Barta's rule for hard-core bosons on a pentagon

The bonds ⟨ij⟩ are 1–2, 1–5, 2–3, 3–4, 4–5. N bosons, at most one to a site, have H = Σ [V nᵢnⱼ + t(bᵢ†bⱼ + bⱼ†bᵢ)]. Does Barta's rule, that E₀ ≥ min Hψ/ψ for positive ψ, apply to the lowest level E₀ of the sector named? Enclose that level.
  (a) N = 3; t = 1; V = −2; even under the site swap (1 2)(3 5)
  (b) N = 3; t = 2; V = 1; even under the site swap (1 2)(3 5)
  (c) N = 3; t = 2; V = −1; even under the site swap (1 2)(3 5)

Bounds are rounded outwards (lower ones down, upper ones up). Percentages come from the rounded numbers as printed.

(a) The amplitudes (with their weights) are ψ₁ on 11100 (2), ψ₂ on 11010 (1), ψ₃ on 10110 (2), ψ₄ on 10101 (2), ψ₅ on 10011 (2), ψ₆ on 00111 (1). The weight w counts the configurations that share an amplitude, up to a sign. H is symmetric for the squared norm Σ wψ², and ⟨H⟩ = Σ wψ(Hψ)/Σ wψ². Now
  (Hψ)₁ = −4ψ₁ + ψ₂ + ψ₄
  (Hψ)₂ = 2ψ₁ − 2ψ₂ + 2ψ₃
  (Hψ)₃ = ψ₂ − 2ψ₃ + ψ₄ + ψ₅ + ψ₆
  (Hψ)₄ = ψ₁ + ψ₃ − ψ₄ + ψ₅
  (Hψ)₅ = ψ₃ + ψ₄ − 4ψ₅
  (Hψ)₆ = 2ψ₃ − 4ψ₆
The rule needs every off-diagonal element of H to be negative or zero. Around ψ₄ → ψ₃ → ψ₅ → ψ₄ the elements are 1, 1, 1. An odd number are positive, and changing the signs of amplitudes keeps the elements' product. So they cannot all be made negative, and the rule does not apply.

For an upper bound, ψ = (−8, 9, −7, 3, 3, 10) has Hψ = (44, −48, 39, −15, −16, −54) and ⟨H⟩ = (−704 − 432 − 546 − 90 − 96 − 540)/(128 + 81 + 98 + 18 + 18 + 100) = −2408/443 ≤ −5.4356. Yet (1, 3, 3, 3, 1, 1) goes to (2, 2, 2, 2, 2, 2), from which the rule would give the false E₀ ≥ 2/3.

Making every off-diagonal element negative can only lower E₀, as replacing ψ by |ψ| shows, and then the rule holds. That matrix maps (9, 10, 10, 6, 9, 12) to (−52, −58, −57, −34, −52, −68), so E₀ ≥ −29/5 = −5.8. Completing squares keeps the signs:
  ⟨ψ|H + 11/2|ψ⟩ = (1/6)(4ψ₃ + 3ψ₆)² + (1/3)(3ψ₁ + 2ψ₂ + 2ψ₄)² + (1/3)(2ψ₃ + 2ψ₄ + 3ψ₅)² + (1/27)(6ψ₂ + 9ψ₃ + 2ψ₄)² + (1/270)(15ψ₂ − 32ψ₄)² + (323/135)ψ₄² ≥ 0,
so E₀ ≥ −11/2.

Hence −5.5 ≤ E₀ ≤ −5.4356, a gap of 4.5% of the trial energy's depth below the best unsymmetrized configuration (at −4). Numerically (uncertified) E₀ ≈ −5.4383, so the lower bound has 96% of the slack.

(b) Now
  (Hψ)₁ = 2ψ₁ + 2ψ₂ + 2ψ₄
  (Hψ)₂ = 4ψ₁ + ψ₂ + 4ψ₃
  (Hψ)₃ = 2ψ₂ + ψ₃ + 2ψ₄ + 2ψ₅ + 2ψ₆
  (Hψ)₄ = 2ψ₁ + 2ψ₃ + 3ψ₄ + 2ψ₅
  (Hψ)₅ = 2ψ₃ + 2ψ₄ + 2ψ₅
  (Hψ)₆ = 4ψ₃ + 2ψ₆
Around ψ₄ → ψ₃ → ψ₅ → ψ₄ the elements are 2, 2, 2, so again the rule does not apply.

For an upper bound, ψ = (−4, 10, −8, 3, 2, 5) has Hψ = (18, −38, 32, −11, −6, −22) and ⟨H⟩ = (−144 − 380 − 512 − 66 − 24 − 110)/(32 + 100 + 128 + 18 + 8 + 25) = −1236/311 ≤ −3.9742. Yet (2, 3, 3, 3, 2, 2) goes to (16, 23, 23, 23, 16, 16), from which the rule would give the false E₀ ≥ 23/3.

With its off-diagonal elements made negative, H maps (6, 12, 11, 6, 6, 7) to (−24, −56, −51, −28, −22, −30), so E₀ ≥ −14/3 ≥ −4.6667. Better,
  ⟨ψ|H + 4|ψ⟩ = (2/3)(2ψ₃ + 3ψ₆)² + (4/3)(3ψ₁ + ψ₂ + ψ₄)² + (4/3)(ψ₃ + ψ₄ + 3ψ₅)² + (2/27)(6ψ₂ + 9ψ₃ + 4ψ₄)² + (1/81)(9ψ₂ − 28ψ₄)² + (38/81)ψ₄² ≥ 0,
so E₀ ≥ −4.

Hence −4 ≤ E₀ ≤ −3.9742, a gap of 0.52% of the trial energy's depth below the best unsymmetrized configuration (at 1). Numerically E₀ ≈ −3.9856, so the lower bound has 56% of the slack.

(c) Now
  (Hψ)₁ = −2ψ₁ + 2ψ₂ + 2ψ₄
  (Hψ)₂ = 4ψ₁ − ψ₂ + 4ψ₃
  (Hψ)₃ = 2ψ₂ − ψ₃ + 2ψ₄ + 2ψ₅ + 2ψ₆
  (Hψ)₄ = 2ψ₁ + 2ψ₃ + ψ₄ + 2ψ₅
  (Hψ)₅ = 2ψ₃ + 2ψ₄ − 2ψ₅
  (Hψ)₆ = 4ψ₃ − 2ψ₆
Around ψ₄ → ψ₃ → ψ₅ → ψ₄ the elements are 2, 2, 2, so again the rule does not apply.

For an upper bound, ψ = (−6, 10, −8, 3, 2, 7) has Hψ = (38, −66, 52, −21, −14, −46) and ⟨H⟩ = (−456 − 660 − 832 − 126 − 56 − 322)/(72 + 100 + 128 + 18 + 8 + 49) = −2452/375 ≤ −6.5386. Yet (1, 2, 2, 2, 1, 1) goes to (6, 10, 10, 10, 6, 6), from which the rule would give the false E₀ ≥ 5.

With its off-diagonal elements made negative, H maps (6, 9, 8, 5, 5, 6) to (−40, −65, −58, −33, −36, −44), so E₀ ≥ −22/3 ≥ −7.3334. Better,
  ⟨ψ|H + 7|ψ⟩ = (1/5)(4ψ₃ + 5ψ₆)² + (2/3)(2ψ₁ + 3ψ₂ + 2ψ₃)² + (2/5)(2ψ₃ + 2ψ₄ + 5ψ₅)² + (2/33)(11ψ₁ − 4ψ₃ + 6ψ₄)² + (4/2695)(49ψ₃ + 53ψ₄)² + (1972/245)ψ₄² ≥ 0,
so E₀ ≥ −7.

Hence −7 ≤ E₀ ≤ −6.5386, a gap of 10% of the trial energy's depth below the best unsymmetrized configuration (at −2). Numerically E₀ ≈ −6.5418, so the lower bound has over 99% of the slack.